Bounds on the charge dispersion of a superconducting island with Josephson energy −10 cos φ − 1.6 cos 2φ + cos 6φ

A superconducting island has H = 4(n − g)² + V in units of its charging energy e²/2C, with V = −10 cos φ − 1.6 cos 2φ + cos 6φ. The phase φ has period 2π, and n = −i d/dφ counts Cooper pairs, with no cut-off. The offset charge is g. Bound the charge dispersion, Δ, which is the ground energy at g = ½ minus that at g = 0.

Bounds, including derived ones, are rounded outwards (lower ones down, upper ones up). The relative width of Δ's interval comes from the printed numbers.

Gauging g away makes ψ periodic at g = 0 and antiperiodic at g = ½. Let E₀ be the lowest periodic level, and E₊ and E₋ the lowest even and odd antiperiodic ones, so that Δ = min(E₊, E₋) − E₀. In z = cos φ, V = 32z⁶ − 48z⁴ + 14.8z² − 10z + 0.6. Each of these states has the sign of a known function G, so μₜ = ∫zᵗ Gψ dφ are moments of a positive measure (Handy and Bessis). Write (H − E)Gh = GR, with primes for d/dz. Then ∫GRψ = 0 for h = zᵗ is their recursion, and their Hankel minors are nonnegative.
For E₀, with G = 1 and μ₀ = 1:
  R = (4z² − 4)h″ + 4zh′ + (32z⁶ − 48z⁴ + 14.8z² − 10z + 0.6 − E)h
  32μₜ₊₆ − 48μₜ₊₄ + 14.8μₜ₊₂ − 10μₜ₊₁ + [0.2(20t² + 3) − E]μₜ − 4t(t − 1)μₜ₋₂ = 0
  μ₆ = (−3 + 5E + 50μ₁ − 74μ₂ + 240μ₄)/160
  μ₇ = (−23μ₁ + 5Eμ₁ + 50μ₂ − 74μ₃ + 240μ₅)/160
  μ₈ = (71 + 15E + 150μ₁ − 388μ₂ + 10Eμ₂ + 100μ₃ + 572μ₄)/320
  μ₄μ₆ − μ₅² = (−3μ₄ + 5Eμ₄ + 50μ₁μ₄ − 74μ₂μ₄ + 240μ₄² − 160μ₅²)/160 ≥ 0
For E₊, with G = cos(φ/2) and μ₀ = 1:
  R = (4z² − 4)h″ + (8z − 4)h′ + (32z⁶ − 48z⁴ + 14.8z² − 10z + 1.6 − E)h
  32μₜ₊₆ − 48μₜ₊₄ + 14.8μₜ₊₂ − 10μₜ₊₁ + [0.8(5t² + 5t + 2) − E]μₜ − 4tμₜ₋₁ − 4t(t − 1)μₜ₋₂ = 0
  μ₆ = (−8 + 5E + 50μ₁ − 74μ₂ + 240μ₄)/160
  μ₇ = (20 − 48μ₁ + 5Eμ₁ + 50μ₂ − 74μ₃ + 240μ₅)/160
  μ₈ = (56 + 15E + 230μ₁ − 478μ₂ + 10Eμ₂ + 100μ₃ + 572μ₄)/320
  μ₄μ₆ − μ₅² = (−8μ₄ + 5Eμ₄ + 50μ₁μ₄ − 74μ₂μ₄ + 240μ₄² − 160μ₅²)/160 ≥ 0
For E₋, with G = sin(φ/2) and μ₀ = 1:
  R = (4z² − 4)h″ + (8z + 4)h′ + (32z⁶ − 48z⁴ + 14.8z² − 10z + 1.6 − E)h
  32μₜ₊₆ − 48μₜ₊₄ + 14.8μₜ₊₂ − 10μₜ₊₁ + [0.8(5t² + 5t + 2) − E]μₜ + 4tμₜ₋₁ − 4t(t − 1)μₜ₋₂ = 0
  μ₆ = (−8 + 5E + 50μ₁ − 74μ₂ + 240μ₄)/160
  μ₇ = (−20 − 48μ₁ + 5Eμ₁ + 50μ₂ − 74μ₃ + 240μ₅)/160
  μ₈ = (56 + 15E + 70μ₁ − 478μ₂ + 10Eμ₂ + 100μ₃ + 572μ₄)/320
  μ₄μ₆ − μ₅² = (−8μ₄ + 5Eμ₄ + 50μ₁μ₄ − 74μ₂μ₄ + 240μ₄² − 160μ₅²)/160 ≥ 0

An h with R > 0 contradicts this, and so excludes E. For G = 1 and E = −5,
  h = −z⁴ − 400z³ − 1000z² − 1500z − 500
  h′ = −4z³ − 1200z² − 2000z − 1500
  h″ = −12z² − 2400z − 2000
  R = −32z¹⁰ − 12800z⁹ − 31952z⁸ − 28800z⁷ + 31985.2z⁶ + 66090z⁵ + 13130.4z⁴ − 28840z³ − 13952z² + 200z + 5200
R is positive for −1 < z < 1. Here h changes sign at z ≈ −0.439. Kept only where h < 0, so that hR < 0, the test function is a trial state of energy below E, so E₀ < −5.
For G = cos(φ/2) and E = −8,
  h = z² + 2z + 2
  h′ = 2z + 2
  h″ = 2
  R = 32z⁸ + 64z⁷ + 16z⁶ − 96z⁵ − 81.2z⁴ + 19.6z³ + 43.2z² + 7.2z + 3.2
R is positive for −1 < z < 1, with minimum 1.9 at z ≈ 0.902. As h > 0 too, the local energy E + R/h exceeds E, and E₊ > −8 (Barta).
The table has the best bounds found as more moments are used, each with an exactly checked h. Diagonalization guides the search for E.

moments up to | E₀ | E₊ | E₋ | Δ | seconds
z⁶ | [−11.2, 9.5] | [−10.2, 10.6] | [−10.2, 10.5] | ≤ 21.7 | 0.1
z⁸ | [−7.7, −4.1] | [−7.5, −5.1] | [0.1, 4.0] | ≤ 2.6 | 0.09
z¹⁰ | [−7.4, −5.4] | [−7.4, −5.5] | [1.5, 3.4] | ≤ 1.9 | 0.1
z¹² | [−6.75, −6.10] | [−6.61, −6.27] | [2.03, 3.0] | ≤ 0.48 | 0.1
z¹⁶ | [−6.4440, −6.4374] | [−6.4365, −6.4310] | [2.3963, 2.4019] | [0.0009, 0.0130] | 0.2
z²⁰ | [−6.440696, −6.440654] | [−6.4337956, −6.433785] | [2.399124, 2.399196] | [0.0068584, 0.0069110] | 0.4
z²⁴ | [−6.4406753, −6.4406742] | [−6.43379089, −6.43379046] | [2.3991625, 2.3991638] | [0.00688331, 0.00688484] | 0.6

The last interval for Δ has a width of 2.2×10⁻⁴ times its midpoint. At g = ½ the ground state is even about φ = 0 in this gauge, and the first excitation energy lies in [8.83295296, 8.83295469].

The same method gives Δ as the capacitance is scaled, with V and the unit of energy kept.

factor | Δ
0.5 | [0.129956, 0.129971]
1 | [0.00688331, 0.00688484]
2 | [0.000107057, 0.000107079]
3 | [0.00000445746, 0.00000445783]